Is the CCSD density matrix that of any state? Bromomethane (CH₃Br) with C–Br at 2.3 Å, (8e, 8o)

The model geometry is C3v, with these bond lengths in Å: C–Br 1.93; each C–H 1.09. Angle: H1–C–H2 110°. From there C–Br is set to 2.3 Å, the pieces moving rigidly. H is the Coulomb Hamiltonian of 8 electrons in the 8 natural orbitals of a ¹A′ CASSCF/cc-pVDZ solution, with 18 inner orbitals (13 a′, 5 a″) kept full. This finite model is defined by its integrals in double precision, and its lower bounds say nothing about the continuum.

Orbitals (Cs labels; main atomic weights):
1 (a′): σ(C–H); C 2s 50%, H 1s 44%
2 (a′): σ(C–H1); C 2p 56%, H1 1s 28%
3 (a″): σ(C–H2, C–H3); C 2p 56%, H2/H3 1s 43%
4 (a′): σ(C–Br); Br 4p 61%, C 2p 34%
5 (a′): σ*(C–Br); C 2p 49%, Br 4p 38%
6 (a′): σ*(C–H1); C 2p 36%, H1 1s 36%, non-valence 10%
7 (a″): σ*(C–H2, C–H3); H2/H3 1s 53%, C 2p 36%, non-valence 10%
8 (a′): σ*(C–H); H 1s 52%, C 2s 33%

The determinant Φ with occupations |22220000⟩ lies at −2611.9687 hartree. E is H's lowest singlet eigenvalue, in millihartree (mEh) from there, and −E will be called the correlation energy. Which positivity conditions do the CCSD moments break, and does that take the CCSD energy below E?

Energy bounds are rounded outwards (lower ones down, upper ones up), and the Hartree–Fock, MP2, CCSD and CCSD(T) energies towards E. The bounds' gaps, and the percentages that follow, come from the printed numbers.

⟨H⟩ is linear in the one- and two-electron density matrices (the moments), so its minimum under conditions that every state obeys is a lower bound, here certified in interval arithmetic. The minimizing moments are called the optimum. With annihilators a, occupations n = a†a and their total N, ⟨B†B⟩ ≥ 0 for any linear combination B of monomials aa (D), a†a† (Q) or a†a (G). For aaa (T1) or a†aa (T2), the three-electron terms cancel in ⟨B†B + BB†⟩ ≥ 0. The moments are spin-invariant, and obey the sum rules ⟨X(N − 8)⟩ = ⟨XS_z⟩ = 0 for X = 1 or a†a.

Full CI (924 ¹A′ functions) gives a state Ψ with the leading weights |22220000⟩ 0.932, |22202000⟩ 0.033, |11220101⟩ 0.0041, |12120011⟩ 0.0041, |20220200⟩ 0.0039, |22020020⟩ 0.0039. Ψ proves E ≤ −97.156 and is numerically exact, so a lower bound's gap to that is its own slack. MP2, CCSD (iterated from the CISD amplitudes) and CCSD(T) are floating-point values for the same H, on the restricted Hartree–Fock solution that Φ relaxes to. Its HOMO–LUMO gap is 0.59 hartree. In mEh from Φ, it lies at −0.953, MP2 at −75.636, CCSD at −95.994 and CCSD(T) at −96.900.

The CCSD moments are symmetrized matrix elements between its left (Λ) and right states. They obey the sum rules and give its energy, but since the two states differ, squares need not be positive. Like the optima, they are uncertified. In this selection, n with no arrow counts both spins, and S is an orbital's spin.
rounded mean of | Ψ | CCSD | DQG+T1+T2 | DQG
n₁ | 1.983 | 1.983 | 1.983 | 1.977
n₂, n₃ | 1.976 | 1.977 | 1.976 | 1.973
n₄ | 1.925 | 1.929 | 1.924 | 1.920
n₅ | 0.077 | 0.073 | 0.077 | 0.081
n₆, n₇ | 0.022 | 0.021 | 0.022 | 0.026
n₈ | 0.019 | 0.019 | 0.019 | 0.024
a†₅↑a†₅↓a₄↓a₄↑ | −0.180 | −0.176 | −0.180 | −0.187
a†₆↑a†₆↓a₂↓a₂↑ | −0.064 | −0.064 | −0.065 | −0.069
a†₈↑a†₈↓a₁↓a₁↑ | −0.040 | −0.039 | −0.040 | −0.038
S₂·S₆ | −0.004 | −0.004 | −0.004 | −0.005

An eigenvalue is the least value of a condition's mean square over B with coefficients of norm 1. For the CCSD moments:
condition | eigenvalue | its operator B
D | −0.00009 | 0.61 a₅↓a₅↑ − 0.44 a₆↓a₆↑ − 0.44 a₇↓a₇↑ − 0.28 a₈↓a₈↑ + 0.27 a₈↓a₅↑ + …
Q | −0.00010 | 0.84 a†₄↑a†₄↓ − 0.26 a†₁↑a†₄↓ + 0.26 a†₁↓a†₄↑ − 0.21 a†₁↑a†₁↓ − 0.20 a†₂↑a†₂↓ + …
G | −0.00011 | 0.47 a†₄↑a₅↑ − 0.47 a†₄↓a₅↓ − 0.30 a†₂↑a₆↑ + 0.30 a†₂↓a₆↓ + 0.30 a†₃↑a₇↑ + …
T1 | above −10⁻⁵ | –
T2 | −0.00010 | 0.47 n₅↓a₅↑ − 0.33 n₄↑a₅↑ − 0.23 n₅↑a₄↑ − 0.23 n₄↓a₅↑ + 0.19 a†₅↓a₄↓a₄↑ + …

CCSD violates D, for example on orbitals 1 [σ(C–H)], 4 [σ(C–Br)], 5 [σ*(C–Br)] and 8 [σ*(C–H)]. Take B₁ = a₄↑a₁↑ and B₂ = a₈↑a₅↑.
rounded mean of | Ψ | CCSD
B₁†B₁ = n₁↑n₄↑ | 0.954377 | 0.956296
B₂†B₂ = n₅↑n₈↑ | 0.000544 | 0.000110
B₁†B₂ = a†₁↑a†₄↑a₈↑a₅↑ | 0.011120 | 0.010768
In the last column the cross term's size exceeds the Cauchy–Schwarz limit √(0.956296×0.000110) = 0.010256. For B = B₁ − 75B₂, ⟨B†B⟩ = 0.956296 + 5625×0.000110 − 150×0.010768 = −0.040154, against 2.346377 in Ψ.

CCSD violates Q, for example on orbitals 1 [σ(C–H)], 4 [σ(C–Br)] and 5 [σ*(C–Br)]. Take B₁ = a†₅↑a†₅↓, B₂ = a†₄↑a†₄↓ and B₃ = a†₁↑a†₄↓.
rounded mean of | Ψ | CCSD
B₁†B₁ = (1−n₅↑)(1−n₅↓) = 1 − n₅↑ − n₅↓ + n₅↑n₅↓ | 0.95782 | 0.96006
B₂†B₂ = (1−n₄↑)(1−n₄↓) = 1 − n₄↑ − n₄↓ + n₄↑n₄↓ | 0.03423 | 0.03221
B₃†B₃ = (1−n₁↑)(1−n₄↓) = 1 − n₁↑ − n₄↓ + n₁↑n₄↓ | 0.00104 | 0.00066
B₁†B₂ = a₅↓a₅↑a†₄↑a†₄↓ = a†₄↑a†₄↓a₅↓a₅↑ | −0.17977 | −0.17580
B₁†B₃ = a₅↓a₅↑a†₁↑a†₄↓ = a†₁↑a†₄↓a₅↓a₅↑ | 0.00329 | 0.00395
B₂†B₃ = −(1 − n₄↓)a†₁↑a₄↑ | −0.00031 | −0.00049
For B = 2B₁ + 11B₂ − 4B₃, the last column gives ⟨B†B⟩ = 4×0.96006 + 121×0.03221 + 16×0.00066 − 44×0.17580 − 16×0.00395 + 88×0.00049 = −0.00707, against 0.05451 in Ψ.

CCSD violates G, for example on orbitals 2 [σ(C–H1)], 4 [σ(C–Br)], 5 [σ*(C–Br)], 6 [σ*(C–H1)] and 8 [σ*(C–H)]. Take B₁ = a†₈↑a₂↓, B₂ = a†₅↑a₂↓ and B₃ = a†₄↑a₆↓.
rounded mean of | Ψ | CCSD
B₁†B₁ = n₂↓(1−n₈↑) = n₂↓ − n₂↓n₈↑ | 0.981341 | 0.981671
B₂†B₂ = n₂↓(1−n₅↑) = n₂↓ − n₂↓n₅↑ | 0.951389 | 0.953227
B₃†B₃ = (1−n₄↑)n₆↓ = n₆↓ − n₄↑n₆↓ | 0.001362 | 0.000838
B₁†B₂ = −n₂↓a†₅↑a₈↑ | −0.000638 | −0.000466
B₁†B₃ = a†₂↓a₈↑a†₄↑a₆↓ = −a†₂↓a†₄↑a₈↑a₆↓ | 0.006640 | 0.006497
B₂†B₃ = a†₂↓a₅↑a†₄↑a₆↓ = a†₂↓a†₄↑a₆↓a₅↑ | 0.028383 | 0.027697
For B = B₁ + 4B₂ − 131B₃, the last column gives ⟨B†B⟩ = 0.981671 + 16×0.953227 + 17161×0.000838 − 8×0.000466 − 262×0.006497 − 1048×0.027697 = −0.118177, against 8.086679 in Ψ.

The lower bounds L are:
conditions | L | gap over −E | seconds
DQ | −524.062 | 439% | 0.4
DQG | −110.693 | 14% | 0.6
DQG+T1 | −100.777 | 3.7% | 1.5
DQG+T1+T2 | −97.479 | 0.33% | 9.4
Each comes with an identity ⟨H⟩ − L = a sum of squares, which holds for any moments that obey the sum rules. Split by condition, the certificates found give, in mEh:
certificate | moments | D | Q | G | T1 | T2 | rounding | ⟨H⟩ − L
DQ | Ψ | 209.236 | 217.669 | – | – | – | 0.001 | 426.906
DQ | CCSD | 210.041 | 218.027 | – | – | – | 0.000 | 428.068
DQG | Ψ | 1.939 | 1.570 | 10.026 | – | – | 0.002 | 13.537
DQG | CCSD | 1.930 | 1.565 | 11.204 | – | – | 0.000 | 14.699
DQG+T1 | Ψ | 0.075 | 0.146 | 1.182 | 2.217 | – | 0.001 | 3.621
DQG+T1 | CCSD | 0.054 | 0.166 | 2.317 | 2.246 | – | 0.000 | 4.783
DQG+T1+T2 | Ψ | 0.006 | 0.002 | 0.116 | 0.000 | 0.198 | 0.001 | 0.323
DQG+T1+T2 | CCSD | 0.016 | 0.003 | 0.591 | 0.000 | 0.875 | 0.000 | 1.485

CCSD is at least 1.162 mEh above E (about 1.2% of −E), although no state has its moments. CCSD(T) is at least 0.256 mEh above E (about 0.26% of −E). MP2 is at least 21.520 mEh above E (about 22% of −E).